Necessary and sufficient conditions for the finite-range well (1 − r²)/r^(3/2) to bind

In the continuum in three dimensions, H = −∇² − g v(r) (ħ = 1, mass ½), with v(r) = (1 − r²)/r^(3/2) for r < 1 and v = 0 beyond. For angular momenta ℓ = 0, 1, 3, 4, 5, 7 and 8, bound the coupling at which the first bound state appears.

Bounds and their coefficients are rounded outwards (lower bounds down, sufficient couplings up). The table of lower bounds and the errors come from the printed numbers.

With t = ln r and λ = ℓ + ½, a sector binds exactly when some w(t), which stands for √r times the radial function, has ∫(w′² + λ²w²) dt < g∫q w² dt, where q = r²v. Hölder's inequality and the sharp Sobolev inequality on the line then require g^p I(p) ≥ C(2λ)^(2p−1), with I(p) = ∫q^p dt and C = p^p Γ(p)²/((p − 1)^(p−1) Γ(2p)) (Glaser–Martin–Grosse–Thirring). p = 1 is Bargmann's condition.

I(1) = ∫₀¹ [1/√r − r^(3/2)] dr = 2 − 2/5 = 8/5 = 1.6, so g ≥ 5λ/4
I(5/4) ≈ 1.16777, so g ≥ 2.2775λ^(6/5)
I(3/2) ≈ 0.881327, so g ≥ 2.7781λ^(4/3)
I(2) = ∫₀¹ [1 − 2r² + r⁴] dr = 1 − 2/3 + 1/5 = 8/15 ≈ 0.533333, so g ≥ 3.1622λ^(3/2)
I(3) = ∫₀¹ [√r − 3r^(5/2) + 3r^(9/2) − r^(13/2)] dr = 2/3 − 6/7 + 6/11 − 2/15 = 256/1155 ≈ 0.221645, so g ≥ 3.1907λ^(5/3)
I(4) = ∫₀¹ [r − 4r³ + 6r⁵ − 4r⁷ + r⁹] dr = 1/2 − 1 + 1 − 1/2 + 1/10 = 1/10 = 0.1, so g ≥ 3.0513λ^(7/4)
I(6) = ∫₀¹ [r² − 6r⁴ + 15r⁶ − 20r⁸ + 15r¹⁰ − 6r¹² + r¹⁴] dr = 1/3 − 6/5 + 15/7 − 20/9 + 15/11 − 6/13 + 1/15 = 1024/45045 ≈ 0.0227328, so g ≥ 2.8032λ^(11/6)
p → ∞ is Hardy's bound. q peaks at r ≈ 0.447, where dq/dr = −(5r² − 1)/(2√r) vanishes, and q ≤ 0.535 gives g ≥ 200λ²/107.

The resulting lower bounds on g are:
ℓ | p = 1 | 5/4 | 3/2 | 2 | 3 | 4 | 6 | ∞
0 | 0.625 | 0.991 | 1.102 | 1.118 | 1.00 | 0.907 | 0.786 | 0.467
1 | 1.87 | 3.70 | 4.77 | 5.80 | 6.27 | 6.20 | 5.89 | 4.20
3 | 4.37 | 10.2 | 14.7 | 20.7 | 25.7 | 27.32 | 27.86 | 22.8
4 | 5.62 | 13.8 | 20.6 | 30.1 | 39.1 | 42.4 | 44.17 | 37.8
5 | 6.87 | 17.6 | 26.9 | 40.7 | 54.6 | 60.2 | 63.8 | 56.5
7 | 9.37 | 25.5 | 40.7 | 64.9 | 91.6 | 103 | 112.7 | 105
8 | 10.6 | 29.7 | 48.1 | 78.3 | 112 | 129 | 141.7 | 135

As v never rises, the s wave also needs √g ∫√v dr ≥ π/2 (Calogero–Cohn), and ∫√v dr ≈ 3.72350 gives g ≥ 0.17.

Any trial w gives a sufficient coupling, the left side's integral over the right's. Calogero's has a kink at r = R, and the Sobolev optimizers are smooth.
ℓ = 0: √min(r/R, R/r) with R = 0.28 gives 1/0.68020, or 1.48. sech(ln(r/0.2)/2) gives (4/3)/1.11279, or 1.199.
ℓ = 1: min(r/R, R/r)^(3/2) with R = 0.37 gives 3/0.31646, or 9.48. sech²(3 ln(r/0.29)/4) gives (24/5)/0.735471, or 6.527.
ℓ = 3: min(r/R, R/r)^(7/2) with R = 0.42 gives 7/0.14883, or 47.1. sech⁵(7 ln(r/0.34)/10) gives (512/33)/0.545672, or 28.44.
ℓ = 4: min(r/R, R/r)^(9/2) with R = 0.44 gives 9/0.11696, or 77.0. sech⁵(9 ln(r/0.37)/10) gives (1536/77)/0.444508, or 44.88.
ℓ = 5: min(r/R, R/r)^(11/2) with R = 0.44 gives 11/0.096236, or 114.4. sech⁸(11 ln(r/0.37)/16) gives (32768/1105)/0.454686, or 65.22.
ℓ = 7: min(r/R, R/r)^(15/2) with R = 0.44 gives 15/0.070930, or 212. sech⁸(15 ln(r/0.4)/16) gives (98304/2431)/0.346437, or 116.73.
ℓ = 8: min(r/R, R/r)^(17/2) with R = 0.44 gives 17/0.062664, or 272. sech⁸(17 ln(r/0.41)/16) gives (32768/715)/0.308872, or 148.38.

A validated node count gives the true thresholds, and relative errors are measured from the middle of its interval. The table has them for the better upper bound and for the best finite p above. Its last columns share out the latter's loss, unless that is negligible, between the two inequalities, in the true state (uncertified).
ℓ | between | upper bound's error | p | its error | Hölder's share | Sobolev's
0 | 1.1812 and 1.1813 | 1.5% | 2 | 5.4% | 82% | 18%
1 | 6.4690 and 6.4691 | 0.90% | 3 | 3.1% | 79% | 21%
3 | 28.222 and 28.223 | 0.77% | 6 | 1.3% | 68% | 32%
4 | 44.677 and 44.678 | 0.45% | 6 | 1.1% | 71% | 29%
5 | 64.860 and 64.861 | 0.55% | 6 | 1.6% | 67% | 33%
7 | 116.426 and 116.427 | 0.26% | 6 | 3.2% | 61% | 39%
8 | 147.812 and 147.813 | 0.38% | 6 | 4.1% | 60% | 40%